³⁶Cl in the d5/2–s1/2–d3/2 shell model with a contact force, spin 0

³⁶Cl is modelled as nine protons and eleven neutrons outside an inert ¹⁶O core, in the finite basis of the orbits 0d5/2, 1s1/2 and 0d3/2 at ε = 0, 0.9 and 5.1 MeV. They interact only through the contact force −C b³ δ(r₁ − r₂), for oscillator orbitals of length b, with C = 60 MeV. Bound E, the lowest of the 25 levels with spin I = 0.

Bounds are rounded outwards (lower ones down, upper ones up). Gaps come from the printed numbers.

Diagonal elements of the interaction V, in MeV:
d5/2–d5/2, J = 0…5: −3.00, −1.63, −0.69, −0.91, −0.29, −1.43
d5/2–s1/2, J = 2, 3: −0.48, −1.19 (T = 0) and −0.71, 0 (T = 1)
d5/2–d3/2, J = 1…4: −3.60, −1.43, −0.74, −1.43 (T = 0) and 0, −0.34, 0, −1.14 (T = 1)
s1/2–s1/2, J = 0, 1: −2.44, −2.44
s1/2–d3/2, J = 1, 2: −1.19, −0.71 (T = 0) and 0, −0.48 (T = 1)
d3/2–d3/2, J = 0…3: −2.00, −1.20, −0.40, −1.20
Between J = 0 pairs in d5/2, s1/2, d3/2, V ≈ [−3.00, −1.03, −2.45; −1.03, −2.44, −0.84; −2.45, −0.84, −2.00].

Average over all determinants of protons (d5/2)⁶ (s1/2)² (d3/2)¹, neutrons (d5/2)⁶ (s1/2)² (d3/2)³. Pair counts times means of the unrounded V, isospin 0 then 1, are 21·(−1.28575) + 45·(−0.60001) for d5/2–d5/2, 12·(−0.89288) + 36·(−0.29763) for d5/2–s1/2, 12·(−1.50004) + 36·(−0.50001) for d5/2–d3/2, 3·(−2.44054) + 3·(−2.44054) for s1/2–s1/2, 4·(−0.89288) + 12·(−0.29763) for s1/2–d3/2 and 1.875·(−1.20003) + 4.125·(−0.66668) for d3/2–d3/2. With Σε = 24, this centroid, taken without regard to spin, is −114.22.

H is the sum over 190 pairs of V + (ε₁ + ε₂)/19, whose lowest eigenvalues, with their (J, T), are at least −5.382 (0, 1), −5.375 (1, 0), −2.133 (3, 0), −2.036 (2, 1), −1.971 (2, 0), −1.870 (1, 0), −1.766 (0, 1), −1.762 (1, 0), −1.429 (5, 0) and −1.223 (4, 1). So E ≥ 190·(−5.382) ≥ −1022.58. By Yang's bound one pair state holds at most 20·6/(2·24) = 5/2 pairs, so filling the multiplets gives E ≥ (15/2)·(−5.382) + (15/2)·(−5.375) + (35/2)·(−2.133) + (75/2)·(−2.036) + (25/2)·(−1.971) + (15/2)·(−1.870) + (15/2)·(−1.766) + (15/2)·(−1.762) + (55/2)·(−1.429) + (115/2)·(−1.223) ≥ −369.10.

Minimizing ⟨H⟩ over two-body density matrices that obey necessary conditions gives a lower bound. Coupled to good angular momentum, the matrix has 63 entries, with ⟨I²⟩ = 0 and ⟨T²⟩ ≥ 2. D, Q and G require ⟨O†O⟩ ≥ 0 for O = aa, a†a† and a†a, and T1 and T2 require ⟨O†O + OO†⟩ ≥ 0 for a†a†a† and a†a†a, in blocks labelled by the rank and isospin of O. Where a row's optimum clearly violates a block not yet imposed, one is named. The last row gives up isospin averaging, to fix exactly Z = 9 valence protons.
conditions | blocks, largest size | E ≥ | gap | violated eigenvalue | time
D | 10, 5 | −691.82 | 10368% | G(1, 0): −35 | 30 ms
DQ | 20, 5 | −125.04 | 193% | G(1, 0): −0.20 | 50 ms
DG | 22, 8 | −123.12 | 158% | Q(0, 1): −0.15 | 0.1 s
DQG | 32, 8 | −119.89 | 100% | T2(3/2, 1/2): −0.036 | 0.1 s
+T1 | 45, 22 | −119.89 | 100% | T2(3/2, 1/2): −0.036 | 0.3 s
+T2 | 60, 66 | −119.21 | 88% | – | 1 s
+sharp Z | 64, 130 | −116.84 | 45% | – | 21 s
From above, diagonalization (394 states, 0.4 s) gives −114.31. So −116.84 ≤ E ≤ −114.31 MeV, with the lower bound from the +sharp Z row, whose own certificate isn't printed. Gaps to that upper bound are shares of 5.57 MeV, the depth of V's lowest eigenvalue.

In the trial state, the DQG certificate's squares make up its gap of 5.58 MeV (T² 90%, Q 6%, G 4%). Of its 12 G blocks, these matter most. Listed, from unrounded values, are the lowest eigenvalue at the DQ optimum, the MeV lost if the block is dropped, its squares' value in the trial state, and the main transitions in its leading square (where that is well determined).
block | eigenvalue | loss | value | transitions
(1, 0) | −0.20 | 1.3 | 0.08 | –
(3, 0) | −0.19 | 0.91 | 0.05 | 70% d5/2→d5/2, 17% d3/2→d3/2, 12% d3/2→d5/2
(2, 0) | −0.20 | 0.60 | 0.09 | 43% s1/2→d5/2, 28% d5/2→s1/2, 25% d3/2→s1/2

The orbits' occupations (uncertified), and the number of pairs in the fullest J = 0 isotriplet:
optimum | d5/2 | s1/2 | d3/2 | pairs
DQ | 11.41 | 3.60 | 4.99 | 5.13
DQG | 11.49 | 3.81 | 4.70 | 3.32
+T1 | 11.49 | 3.81 | 4.70 | 3.32
+T2 | 11.49 | 3.86 | 4.65 | 3.24
diagonalization | 11.78 | 3.93 | 4.28 | 3.09

The lowest level of each of these spins, with the same H, has these two lower bounds and upper bound:
I | DQG | +T2, proton number fixed exactly | E ≤
0 | −119.89 | −116.84 | −114.31
1 | −119.70 | −117.47 | −115.18
2 | −119.13 | −117.03 | −116.13
3 | −118.10 | −115.98 | −114.92
4 | −116.56 | −114.41 | −111.84
5 | −114.42 | −112.35 | −109.58
6 | −111.64 | −109.60 | −109.54
These figures can't order I = 0 or 1 against I = 2. Above the I = 2 level, I = 3 lies at 0.15 to 2.11, I = 4 lies at 1.72 to 5.19 and I = 5 lies at 3.78 to 7.45 MeV, and I = 6 lies above it too.